Quantum Max Cut on a tree with 10 vertices, with weights

On 10 qubits, hᵢⱼ = (1 − SWAPᵢⱼ)/2 projects on a singlet. Bound the top eigenvalue λ of Σ w hᵢⱼ over the 9 edges:
w = 3 on 3–4, 9–10
w = 2 on 2–3, 5–6, 5–7, 5–8, 5–9
w = 1 on 1–2, 4–5

Bounds are rounded outwards (lower ones down, upper ones up). Percentages come from the printed bounds, and the share of λ that the matching achieves is rounded down.

Any state's score bounds λ from below. A maximum cut, {1,3,5,10} | {2,4,6,7,8,9}, takes every edge, and scores 18/2 as a product state. Singlets on the matching 1–2, 3–4, 5–6, 9–10 leave 1/4 on the other edges, and score 9 + 9/4 = 11.25.

From above, a star of d edges has Σh ≤ (d+1)/2, so the positive parts of 2⟨h⟩ − 1 form a fractional matching. Its dual, yᵢ + yⱼ ≥ w with y = 3 on {3,9}, 2 on {5} and 1 on {1} (0 elsewhere), gives λ ≤ (18 + 9)/2 = 13.5.

Squares of Hermitian operators are nonnegative, and expand by h² = h and {hᵢⱼ, hᵢₖ} = (hᵢⱼ + hᵢₖ − hⱼₖ)/2.
  (5 − 4h₁,₂ − 2h₂,₃)² = 25 − 20h₁,₂ − 12h₂,₃ − 4h₁,₃, weight 15
  (8 − 3h₂,₃ − 7h₃,₄)² = 64 − 28.5h₂,₃ − 52.5h₃,₄ − 10.5h₂,₄, weight 15
  (5 − 4h₃,₄ − 2h₄,₅)² = 25 − 20h₃,₄ − 12h₄,₅ − 4h₃,₅, weight 6
  (7 − (h₄,₅ + h₅,₉) − 3(h₅,₆ + h₅,₇ + h₅,₈))² = 49 − 8(h₄,₅ + h₅,₉) − 21(h₅,₆ + h₅,₇ + h₅,₈) − 1.5(h₄,₆ + h₄,₇ + h₄,₈ + h₆,₉ + h₇,₉ + h₈,₉) − 0.5h₄,₉ − 4.5(h₆,₇ + h₆,₈ + h₇,₈), weight 29
  (7 − 2h₅,₉ − 6h₉,₁₀)² = 49 − 18h₅,₉ − 42h₉,₁₀ − 6h₅,₁₀, weight 21
The weighted sum is ≥ 0, with constant 15×25 + 15×64 + 6×25 + 29×49 + 21×49 = 3935. Dropping non-edges, each coefficient of −h should reach 305w:
  1–2: 15×20 = 300, short by 5
  2–3: 15×12 + 15×28.5 = 607.5, short by 2.5
  3–4: 15×52.5 + 6×20 = 907.5, short by 7.5
  4–5: 6×12 + 29×8 = 304, short by 1
  5–6, 5–7, 5–8: 29×21 = 609, short by 1 each
  5–9: 29×8 + 21×18 = 610
  9–10: 21×42 = 882, short by 33
Since h ≤ 1, λ ≤ (3935 + 52)/305 < 13.0722.

Diagonalization certifies 12.67470 ≤ λ ≤ 12.67471. Measured from the lower end, the stars are 6.5% off and these squares 3.1%. At level k of a hierarchy, a semidefinite program finds the best sum of squares of degree-k polynomials in Paulis or swaps:
  Pauli level 1 (29 moments): λ ≤ 18.0001, 42% off
  swap level 1 (288 moments): λ ≤ 12.6919, 0.14% off
  Pauli level 2 (288 moments, 0.1 s): λ ≤ 12.6815, 0.054% off
  swap level 1 plus products of two edges (435 moments, 0.2 s): λ ≤ 12.67472, <0.001% off

Uncertified ⟨h⟩ at swap level 1 (in brackets, the top eigenstate), for one edge of each symmetry class: 0.92 (0.92) on 1–2, 0.51 (0.51) on 2–3, 0.92 (0.92) on 3–4, 0.35 (0.34) on 4–5, 0.65 (0.65) on 5–6, 0.42 (0.41) on 5–9, 0.97 (0.97) on 9–10.

Total spin 5 scores 0. For each lower total spin S, the top eigenvalue, and its bound from swap level 1 with ⟨hS²⟩ = S(S+1)⟨h⟩ imposed:
  S = 4, irrep [9,1], dimension 10 − 1 = 9: 5.624; bound 5.625
  S = 3, irrep [8,2], dimension 45 − 10 = 35: 9.415; bound 9.481
  S = 2, irrep [7,3], dimension 120 − 45 = 75: 11.886; bound 11.942
  S = 1, irrep [6,4], dimension 210 − 120 = 90: 12.675; bound 12.692
  S = 0, irrep [5,5], dimension 252 − 210 = 42: 11.707; bound 11.783
Only S = 1 has a bound reaching λ.

By the printed squares alone, the matching achieves 11.25/13.0722 ≥ 86.0% of λ.